The mean repulsion in the lowest [3,1]S° level of four electrons on a many-valley donor of charge 6, from bounds on energies

In an isotropic effective-mass model, four electrons with spin and valley labels are bound to a fixed charge Z = 6. In the continuum and in effective hartree, H = Σᵢ(pᵢ²/2 − 6/rᵢ) + Σᵢ<ⱼ 1/rᵢⱼ. The sector [3,1]S° has an orbital function of Young symmetry [3,1] (three electrons can share an orbital, but not four), L = 0 and odd parity, with multiplets at E₁ ≤ E₂ ≤ …. Enclose the mean of A = Σᵢ<ⱼ 1/rᵢⱼ in the exact state at E₁.

Bounds are rounded outwards (lower ones down, upper ones up), with the last percentage rounded down. Widths and that percentage come from the printed numbers.

Let E(s) be the lowest [3,1]S° level of H + sA. Using the exact state as a trial function for it gives E(s) ≤ E₁ + s⟨A⟩. So an upper bound on E₁ and a lower bound on E(s) confine ⟨A⟩, from below if s > 0 and from above if s < 0. With 320 Gaussians exp(−Σ aᵢⱼ rᵢ·rⱼ) times u·(v × w), with u, v and w linear in the rᵢ, projected on [3,1]S°, E₁ ≤ −24.10296. That state has ⟨A⟩ = 4.0960, which isn't a bound. A separate calculation gives E₁ ≥ −24.106 and E₂ ≥ −23.818.

The free step is s = −1, where the sector begins with 1s2p²3p at −29. It gives ⟨A⟩ ≤ 4.898. For comparison, unscreened orbitals (1s2p²3p) have, in Slater integrals, 2F⁰(1s,2p) + G¹(1s,2p)/3 + F⁰(1s,3p) + G¹(1s,3p)/3 + F⁰(2p,2p) − F²(2p,2p)/5 + 2F⁰(2p,3p) − 2F²(2p,3p)/5 − G⁰(2p,3p) + G²(2p,3p)/5 ≈ (118/243 + 112/6561 + 1783/16384 + 297/65536 + 93/512 − 9/512 + 0.18789 − 4044/390625 − 0.009909 + 0.002265)Z ≈ 0.9500Z = 5.700.

Smaller steps need Temple's inequality, and so a lower bound ρ on the second level of H + sA. For s > 0, A ≥ 0 lets ρ stay at −23.818. For s < 0, H + sA = (1 − |s|)H + |s|(H − A), so ρ = −23.818(1 − |s|) − 29|s| will do. We reoptimize the Gaussians for each s, and use the form of the inequality that weights the residual by inverse kinetic energy, in ball arithmetic. The sixth column is the width of E(s)'s enclosure divided by the size of s.
s | ρ | E(s) ≤ | E(s) ≥ | ⟨A⟩ | width per step | seconds
−0.03 | −23.974 | −24.22656 | −24.23238 | ≤ 4.314 | 0.19 | 210
−0.01 | −23.870 | −24.14400 | −24.14951 | ≤ 4.655 | 0.55 | 210
−0.003 | −23.834 | −24.11526 | −24.12068 | ≤ 5.91 | 1.8 | 210
0.003 | −23.818 | −24.09068 | −24.09633 | ≥ 2.21 | 1.9 | 210
0.01 | −23.818 | −24.06208 | −24.06849 | ≥ 3.447 | 0.64 | 210
0.03 | −23.818 | −23.98080 | −23.99081 | ≥ 3.738 | 0.33 | 230

The best steps are 0.03 and −0.03, so 3.738 ≤ ⟨A⟩ ≤ 4.314, a width of 14% of 4.0960. At s = 0 the same inequality gives E₁ ≥ −24.10848, a width of only 0.0055.

With −24.106 ≤ E₁ ≤ −24.10296, the virial theorem 2E₁ = ⟨A⟩ − 6⟨Σ1/rᵢ⟩ puts ⟨Σ1/rᵢ⟩ in [8.657, 8.755], against 9.667 without repulsion. By Jensen's inequality the mean distance between two electrons is at least 6/4.314 ≥ 1.39, and the trial state's is 2.39. The unscreened 5.700 is at least 32% too high.